Sharing out the kinetic energy in He₂H₈¹¹⁺ as a piece of the honeycomb lattice

Nuclei 1–10, of charges 1, 1, 2, 1, 1, 1, 1, 2, 1, 1, are fixed in the xy plane at (0,1), (0,3), (1,0), (1,2), (1,4), (3,0), (3,2), (3,4), (4,1) and (4,3), with x in units of 0.25 and y in units of 0.25√3. An electron in ℝ³, at distances r₁, …, r₁₀ from them, has H = −½Δ − 1/r₁ − 1/r₂ − 2/r₃ − 1/r₄ − 1/r₅ − 1/r₆ − 1/r₇ − 2/r₈ − 1/r₉ − 1/r₁₀ in atomic units. How well do fragments of fewer than 10 nuclei bound its ground energy E from below?

Bounds are rounded outwards (lower ones down, upper ones up). Gaps, and the percentages of them closed, come from the printed bounds.

The point group C₂h makes the sites within {1,10}, {2,9}, {3,8}, {4,7} and {5,6} equivalent. The distances are
site | to 1,10 | to 2,9 | to 3,8 | to 4,7 | to 5,6
1 | 1.32 | 0.866, 1 | 0.5, 1.5 | 0.5, 0.866 | 0.866, 1.32
2 | 0.866, 1 | 1.32 | 0.866, 1.32 | 0.5, 0.866 | 0.5, 1.5
3 | 0.5, 1.5 | 0.866, 1.32 | 1.80 | 0.866, 1 | 0.5, 1.73
4 | 0.5, 0.866 | 0.5, 0.866 | 0.866, 1 | 0.5 | 0.866, 1
5 | 0.866, 1.32 | 0.5, 1.5 | 0.5, 1.73 | 0.866, 1 | 1.80

If H is an average of Hamiltonians with charges on fewer sites, E is at least the average of their ground energies, since H's ground state is a trial state for each of these fragments. If each fragment's weight is shared among its images under C₂h, it's enough to match the total charges 2 on {1,10}, 2 on {2,9}, 4 on {3,8}, 2 on {4,7} and 2 on {5,6}. Single atoms do best with charge 12 each and the weights 1/6, 1/6, 1/3, 1/6 and 1/6, which gives E ≥ −72. For more sites, a search with linear programs picks weights, and charges in steps of 0.5. Beyond pairs it skips some sets of sites, favouring the most spread out. Pairs are certified in spheroidal coordinates, larger fragments by Birman–Schwinger.

With nearest-neighbour pairs:
−½Δ − 6/r₁ − 6/r₃ (sites 0.5 apart) ≥ −32.80, weight 1/3
−½Δ − 6/r₂ − 6/r₄ (sites 0.5 apart) ≥ −32.80, weight 1/3
−½Δ − 6/r₃ − 6/r₆ (sites 0.5 apart) ≥ −32.80, weight 1/3
The charges add up: (1/3)(6) = 2 on {1,10}; (1/3)(6) = 2 on {2,9}; (1/3)(6) + (1/3)(6) = 4 on {3,8}; (1/3)(6) = 2 on {4,7}; (1/3)(6) = 2 on {5,6}. So E ≥ −(1/3)(32.80) − (1/3)(32.80) − (1/3)(32.80) ≥ −32.80.

With all pairs:
−½Δ − 6/r₁ − 6/r₁₀ (sites 1.32 apart) ≥ −22.64, weight 1/6
−½Δ − 6/r₂ − 6/r₉ (sites 1.32 apart) ≥ −22.64, weight 1/6
−½Δ − 6/r₃ − 6/r₈ (sites 1.80 apart) ≥ −21.35, weight 1/3
−½Δ − 6/r₄ − 6/r₆ (sites 1 apart) ≥ −24.44, weight 1/3
The charges add up: (1/6)(12) = 2 on {1,10}; (1/6)(12) = 2 on {2,9}; (1/3)(12) = 4 on {3,8}; (1/3)(6) = 2 on {4,7}; (1/3)(6) = 2 on {5,6}. So E ≥ −(1/6)(22.64) − (1/6)(22.64) − (1/3)(21.35) − (1/3)(24.44) ≥ −22.81.

With triples:
−½Δ − 4/r₁ − 4.5/r₂ − 4.5/r₉ (sites 0.866, 1, 1.32 apart) ≥ −19.28, weight 29/556
−½Δ − 4.5/r₁ − 4/r₂ − 4.5/r₁₀ (sites 0.866, 1.32, 1 apart) ≥ −19.28, weight 29/556
−½Δ − 3.5/r₁ − 4/r₈ − 3.5/r₉ (sites 1.5, 1, 1.32 apart) ≥ −13.62, weight 105/278
−½Δ − 4/r₃ − 4/r₄ − 4.5/r₈ (sites 0.866, 1.80, 1 apart) ≥ −17.67, weight 8/139
−½Δ − 4/r₃ − 4/r₅ − 3.5/r₇ (sites 1.73, 1, 1 apart) ≥ −14.98, weight 20/139
−½Δ − 4.5/r₃ − 4.5/r₅ − 4/r₇ ≥ −17.85, weight 44/139
The charges add up: (29/556)(4) + (29/556)(9) + (105/278)(3.5) = 2 on {1,10}; (29/556)(9) + (29/556)(4) + (105/278)(3.5) = 2 on {2,9}; (105/278)(4) + (8/139)(8.5) + (20/139)(4) + (44/139)(4.5) = 4 on {3,8}; (8/139)(4) + (20/139)(3.5) + (44/139)(4) = 2 on {4,7}; (20/139)(4) + (44/139)(4.5) = 2 on {5,6}. So E ≥ −(29/556)(19.28) − (29/556)(19.28) − (105/278)(13.62) − (8/139)(17.67) − (20/139)(14.98) − (44/139)(17.85) ≥ −15.98.

With quadruples:
−½Δ − 3.5/r₁ − 3.5/r₂ − 3.5/r₉ − 3.5/r₁₀ (sites 0.866, 1, 1.32, 1.32, 1, 0.866 apart) ≥ −18.37, weight 23/308
−½Δ − 3/r₁ − 4/r₅ − 3/r₆ − 3/r₇ (sites 1.32, 0.866, 0.866, 1.80, 1, 0.866 apart) ≥ −16.56, weight 3/22
−½Δ − 3/r₁ − 3/r₅ − 3/r₆ − 3/r₁₀ (sites 1.32, 0.866, 1.32, 1.80, 0.866, 1.32 apart) ≥ −13.72, weight 3/22
−½Δ − 3.5/r₁ − 3.5/r₅ − 3.5/r₆ − 3.5/r₁₀ ≥ −16.74, weight 5/308
−½Δ − 3/r₁ − 2.5/r₆ − 2.5/r₇ − 3.5/r₈ (sites 0.866, 0.866, 1.5, 0.866, 1.73, 0.866 apart) ≥ −14.27, weight 1/22
−½Δ − 2.5/r₂ − 3.5/r₃ − 2.5/r₇ − 3/r₈ (sites 1.32, 0.866, 0.866, 1, 1.80, 0.866 apart) ≥ −14.04, weight 13/22
The charges add up: (23/308)(7) + (3/22)(3) + (3/22)(6) + (5/308)(7) + (1/22)(3) = 2 on {1,10}; (23/308)(7) + (13/22)(2.5) = 2 on {2,9}; (1/22)(3.5) + (13/22)(6.5) = 4 on {3,8}; (3/22)(3) + (1/22)(2.5) + (13/22)(2.5) = 2 on {4,7}; (3/22)(7) + (3/22)(6) + (5/308)(7) + (1/22)(2.5) = 2 on {5,6}. So E ≥ −(23/308)(18.37) − (3/22)(16.56) − (3/22)(13.72) − (5/308)(16.74) − (1/22)(14.27) − (13/22)(14.04) ≥ −14.72.

All 10 nuclei together, with 10 Sturmian shells each, give −13.981 ≤ E ≤ −13.962 in 1.5 s. Gaps are measured from −13.962.
fragments | site sets tried | lower | gap/(−E) | previous gap closed | added time
atoms | 5 | −72 | 416% | – | –
nearest-neighbour pairs | 6 | −32.80 | 135% | 68% | 90 ms
all pairs | 25 | −22.81 | 63% | 53% | 0.5 s
triples | 20 | −15.98 | 14% | 77% | 21 s
quadruples | 14 | −14.72 | 5.4% | 62% | 38 s

By weight, the chosen pairs are 1.37 apart, against 0.991 over all 45 pairs. Searching again without one pair and its equivalents takes −22.81 to −22.83 for {1,10}, −22.83 for {2,9}, −22.83 for {3,8} and −22.81 for {4,6}. The pair bound lets each fragment choose its own state, with these uncertified moments:
state | ⟨−½Δ⟩ | ⟨1/r⟩ at 1,10 | ⟨1/r⟩ at 2,9 | ⟨1/r⟩ at 3,8 | ⟨1/r⟩ at 4,7 | ⟨1/r⟩ at 5,6
{1,10}, charges 6, 6 | 17.5 | 3.34 | – | – | – | –
{2,9}, charges 6, 6 | 17.5 | – | 3.34 | – | – | –
{3,8}, charges 6, 6 | 17.9 | – | – | 3.27 | – | –
{4,6}, charges 6, 6 | 16.5 | – | – | – | 3.41 | 3.41
all 10 | 3.1 | 1.47 | 1.40 | 1.26 | 1.96 | 1.19
On average they pay 17.3 of kinetic energy for 40.1 of attraction, where the real state pays 3.1 for 17.1.